Lower bounds from spin-reflection positivity for a C₁₂H₁₂ non-Kekulé diradical with one hexagon in the Hubbard model

The molecule is C₁₂H₁₂, with the SMILES [CH2]C(=C)c1ccc([CH2])cc1C=C. Its 12 carbons, numbered in that order, have one π orbital each, and the 12 bonds are 1–2–3, 4–5–6–7–8, 9–10–11–12, 2–4, 4–10 and 7–9. The Hamiltonian is H = −t Σ hᵢⱼ + U Σ nᵢ↑nᵢ↓, where hᵢⱼ = Σσ (c†ᵢσ cⱼσ + h.c.) hops along a bond. Here t = 1 and U = 6, so energies are in units of t.

E(M) is the lowest energy of this finite lattice model with 12 π electrons and Sᶻ = M, that is, with total spin at least M. We certify these energies and the spin gap.

Bounds are rounded outwards (lower ones down, upper ones up), unless marked ≈. Differences and percentages come from the printed numbers, and errors marked < are rounded up.

Atoms 1, 3, 4, 6, 8, 9 and 11 form one sublattice, against five in the other, and we start from half the difference, M = 1. Exchange particles and holes for the down spins, with a sign on one sublattice. A state becomes a 792×792 matrix W, indexed by the occupations a of seven up electrons and b of seven down holes. H acts as L(W) = TW + WT + D∘W, where T is the spinless hopping, ∘ multiplies entries, and D(a, b) = 42 − 6a·b. The cross term is minus a Gram matrix.

Replacing a Hermitian W by |W| can't raise that term and changes no other, so some lowest state has W₀ ⪰ 0 (Lieb). If W ≻ 0 and L(W) ⪰ eW, then E(1) tr(W₀W) = tr(W₀L(W)) ≥ e tr(W₀W). This matrix form of Barta's bound needs only 792×792 factorizations for 627,264 amplitudes. The Hückel levels are ±2.321, ±1.732, ±1.479, ±1, ±0.651 and 0 (twice). W = 1 has L(W) = 2T, so the lowest seven give e ≈ 2×(−7.183) = −14.366. The best determinant found gives −3.85645 and a converged Lanczos vector −4.88983. Errors below are measured from the latter, as shares of the correlation energy between the two, 1.03338.

The matrix exp(−βT) is a projected spin-density-wave state, and multiplying its entries by exp(−gD), a Gutzwiller factor, keeps it positive. With tr W² = 1 and δ = 10⁻⁷ added to the diagonal, the largest e and the Rayleigh quotient bracket E(1) (a dash is below −100):

β | g = 0 | g = 0.05 | g = 0.1 | g = 0.2 | g = 0.3
0.15 | [−9.2, −2.8] | [−10.3, −2.3] | [−11.2, −1.8] | [−12.6, −1.0] | [−13.4, −0.6]
0.3 | [−7.3, −3.96] | [−7.4, −3.6] | [−8.8, −3.1] | [−10.9, −1.9] | [−12.4, −1.1]
0.4 | [−21, −3.96] | [−6.2, −4.06] | [−7.5, −3.6] | [−10.0, −2.4] | [−11.8, −1.4]
0.7 | [−100, −2.5] | [−22, −3.98] | [−6.6, −4.39] | [−8.0, −3.5] | [−10.3, −2.3]
1.5 | [–, 0.6] | [−54, −2.1] | [−18, −3.8] | [−8.6, −4.39] | [−9.1, −3.2]
3 | [–, 2.0] | [−70, −1.0] | [−31, −3.1] | [−14.6, −4.31] | [−12.2, −3.4]

The best lower bound here, at β = 0.4 and g = 0.05, errs by 127%, and the best upper bound, at β = 0.7 and g = 0.1, by 48%. Lanczos vectors grown from W = 1 needn't be positive, so δ is tuned for their lower bounds.

steps | least eigenvalue of W | δ | E(1) ≥ | error | E(1) ≤ | error
4 | −0.01 | 0.03 | −7.02 | 206% | −4.060 | 80%
8 | −0.007 | 0.03 | −7.50 | 253% | −4.616 | 26%
12 | −0.007 | 0.1 | −9.95 | 490% | −4.783 | 10%
16 | −0.008 | 0.1 | −10.52 | 545% | −4.855 | 3.4%
24 | −7×10⁻⁴ | 0.003 | −8.39 | 339% | −4.8883 | 0.15%
32 | −10⁻⁴ | 0.001 | −7.26 | 229% | −4.88977 | 0.0058%
48 | 3×10⁻⁶ | 10⁻⁵ | −5.12 | 22% | −4.88983 | <0.0010%

After 137 Lanczos steps, W's eigenvalues begin 0.606, 0.308, 0.238, 0.202 and 0.198. With δ = 10⁻⁹ it proves −4.88986 ≤ E(1) ≤ −4.88983, in 9.4 s. Other sectors go the same way.

M | size of W | free electrons | E(M) ≥ | E(M) ≤ | E(M) − E(M − 1)
0 | 924 | −14.366 | −4.8899 | −4.8898 | –
1 | 792 | −14.366 | −4.8899 | −4.8898 | [−0.0001, 0.0001]
2 | 495 | −13.064 | −4.4938 | −4.4937 | [0.3960, 0.3962]
3 | 220 | −11.064 | −3.8024 | −3.8023 | [0.6913, 0.6915]
4 | 66 | −8.106 | −2.7831 | −2.7830 | [1.0192, 1.0194]
5 | 12 | −4.642 | −1.5199 | −1.5198 | [1.2631, 1.2633]
6 | 1 | 0.000 | 0.0000 | 0.0000 | [1.5198, 1.5199]

So E(1) belongs to a triplet, no state lies more than 0.0001 below it, and the lowest state of higher spin is 0.3960 to 0.3962 above it, against 1.302 for free electrons.